Local energies for Rydberg atoms with blockade on a graph of six sites and eight bonds

The bonds ⟨ij⟩ are 1–2, 2–3, 2–4, 2–5, 2–6, 3–6, 4–5, 5–6. Each atom is 0 or 1 (excited, at energy δ), and bonded atoms are never both excited. Each allowed flip has amplitude −g. Enclose the lowest eigenvalue E₀ for
  (a) g = 2; δ = −3
  (b) g = 1 on sites 5, 6 and 2 elsewhere; δ = 2 on site 2, −4 on sites 3, 4 and −3 elsewhere

Bounds are rounded outwards (lower ones down, upper ones up). Percentages come from the rounded numbers as printed.

(a) No off-diagonal element is positive, so by Perron–Frobenius some ground state is nonnegative and has every symmetry. Up to the site permutation (3 4)(5 6), the amplitudes (with their weights) are ψ₁ on 000000 (1), ψ₂ on 100000 (1), ψ₃ on 010000 (1), ψ₄ on 001000 (2), ψ₅ on 000010 (2), ψ₆ on 101000 (2), ψ₇ on 100010 (2), ψ₈ on 001100 (1), ψ₉ on 001010 (2), ψ₁₀ on 101100 (1), ψ₁₁ on 101010 (2). The weight w counts the configurations that share an amplitude. H is symmetric for the squared norm Σ wψ², and ⟨H⟩ = Σ wψ(Hψ)/Σ wψ². On the amplitudes, H acts as
  (Hψ)₁ = −2ψ₂ − 2ψ₃ − 4ψ₄ − 4ψ₅
  (Hψ)₂ = −2ψ₁ − 3ψ₂ − 4ψ₆ − 4ψ₇
  (Hψ)₃ = −2ψ₁ − 3ψ₃
  (Hψ)₄ = −2ψ₁ − 3ψ₄ − 2ψ₆ − 2ψ₈ − 2ψ₉
  (Hψ)₅ = −2ψ₁ − 3ψ₅ − 2ψ₇ − 2ψ₉
  (Hψ)₆ = −2ψ₂ − 2ψ₄ − 6ψ₆ − 2ψ₁₀ − 2ψ₁₁
  (Hψ)₇ = −2ψ₂ − 2ψ₅ − 6ψ₇ − 2ψ₁₁
  (Hψ)₈ = −4ψ₄ − 6ψ₈ − 2ψ₁₀
  (Hψ)₉ = −2ψ₄ − 2ψ₅ − 6ψ₉ − 2ψ₁₁
  (Hψ)₁₀ = −4ψ₆ − 2ψ₈ − 9ψ₁₀
  (Hψ)₁₁ = −2ψ₆ − 2ψ₇ − 2ψ₉ − 9ψ₁₁
The row sums are −12, −13, −5, −11, −9, −14, −12, −12, −12, −15, −15, so E₀ ≥ −15 (Gershgorin).

For any positive ψ, the lowest level is a weighted average of the entry-by-entry ratios Hψ/ψ, as the overlap of ψ with that nonnegative ground state shows. So the least ratio is a lower bound (Barta), while ⟨H⟩ is an upper bound. ψ = (3, 4, 1, 3, 2, 5, 3, 4, 3, 6, 5) gives Hψ = (−30, −50, −9, −39, −24, −66, −40, −48, −38, −82, −67), with ratios of about −10, −12.5, −9, −13, −12, −13.2, −13.33, −12, −12.67, −13.67, −13.4. The least gives E₀ ≥ −41/3 ≥ −13.6667, and ⟨H⟩ = (−90 − 200 − 9 − 234 − 96 − 660 − 240 − 192 − 228 − 492 − 670)/(9 + 16 + 1 + 18 + 8 + 50 + 18 + 16 + 18 + 36 + 50) = −12.9625.

ψ = (5, 10, 1, 7, 4, 14, 8, 9, 7, 18, 14) gives Hψ = (−66, −128, −13, −91, −52, −182, −104, −118, −92, −236, −184), with ratios of about −13.2, −12.8, −13, −13, −13, −13, −13, −13.11, −13.14, −13.11, −13.14. The least gives E₀ ≥ −66/5 = −13.2, and ⟨H⟩ = (−330 − 1280 − 13 − 1274 − 416 − 5096 − 1664 − 1062 − 1288 − 4248 − 5152)/(25 + 100 + 1 + 98 + 32 + 392 + 128 + 81 + 98 + 324 + 392) ≤ −13.0598.

Hence −13.2 ≤ E₀ ≤ −13.0598, a gap of 3.5% of the trial energy's depth below the best unsymmetrized configuration (at −9). Numerically (uncertified) E₀ ≈ −13.0611, so the lower bound has over 99% of the slack.

(b) Now
  (Hψ)₁ = −2ψ₂ − 2ψ₃ − 4ψ₄ − 2ψ₅
  (Hψ)₂ = −2ψ₁ − 3ψ₂ − 4ψ₆ − 2ψ₇
  (Hψ)₃ = −2ψ₁ + 2ψ₃
  (Hψ)₄ = −2ψ₁ − 4ψ₄ − 2ψ₆ − 2ψ₈ − ψ₉
  (Hψ)₅ = −ψ₁ − 3ψ₅ − 2ψ₇ − 2ψ₉
  (Hψ)₆ = −2ψ₂ − 2ψ₄ − 7ψ₆ − 2ψ₁₀ − ψ₁₁
  (Hψ)₇ = −ψ₂ − 2ψ₅ − 6ψ₇ − 2ψ₁₁
  (Hψ)₈ = −4ψ₄ − 8ψ₈ − 2ψ₁₀
  (Hψ)₉ = −ψ₄ − 2ψ₅ − 7ψ₉ − 2ψ₁₁
  (Hψ)₁₀ = −4ψ₆ − 2ψ₈ − 11ψ₁₀
  (Hψ)₁₁ = −ψ₆ − 2ψ₇ − 2ψ₉ − 10ψ₁₁
The row sums are −10, −11, 0, −11, −8, −14, −11, −14, −12, −17, −15, so E₀ ≥ −17.

ψ = (2, 2, 1, 2, 1, 3, 1, 4, 2, 6, 2) gives Hψ = (−16, −24, −2, −28, −11, −43, −14, −52, −22, −86, −29), with ratios of about −8, −12, −2, −14, −11, −14.33, −14, −13, −11, −14.33, −14.5. The least gives E₀ ≥ −29/2 = −14.5, and ⟨H⟩ = (−32 − 48 − 2 − 112 − 22 − 258 − 28 − 208 − 88 − 516 − 116)/(4 + 4 + 1 + 8 + 2 + 18 + 2 + 16 + 8 + 36 + 8) = −1430/107 ≤ −13.3644.

ψ = (2, 3, 1, 3, 1, 6, 2, 6, 2, 12, 4) gives Hψ = (−22, −41, −2, −42, −13, −82, −25, −84, −27, −168, −54), with ratios of about −11, −13.67, −2, −14, −13, −13.67, −12.5, −14, −13.5, −14, −13.5. The least gives E₀ ≥ −14, and ⟨H⟩ = (−44 − 123 − 2 − 252 − 26 − 984 − 100 − 504 − 108 − 2016 − 432)/(4 + 9 + 1 + 18 + 2 + 72 + 8 + 36 + 8 + 144 + 32) = −4591/334 ≤ −13.7455.

Hence −14 ≤ E₀ ≤ −13.7455, a gap of 9.3% of the trial energy's depth below the best unsymmetrized configuration (at −11). Numerically E₀ ≈ −13.8174, so the lower bound has 72% of the slack.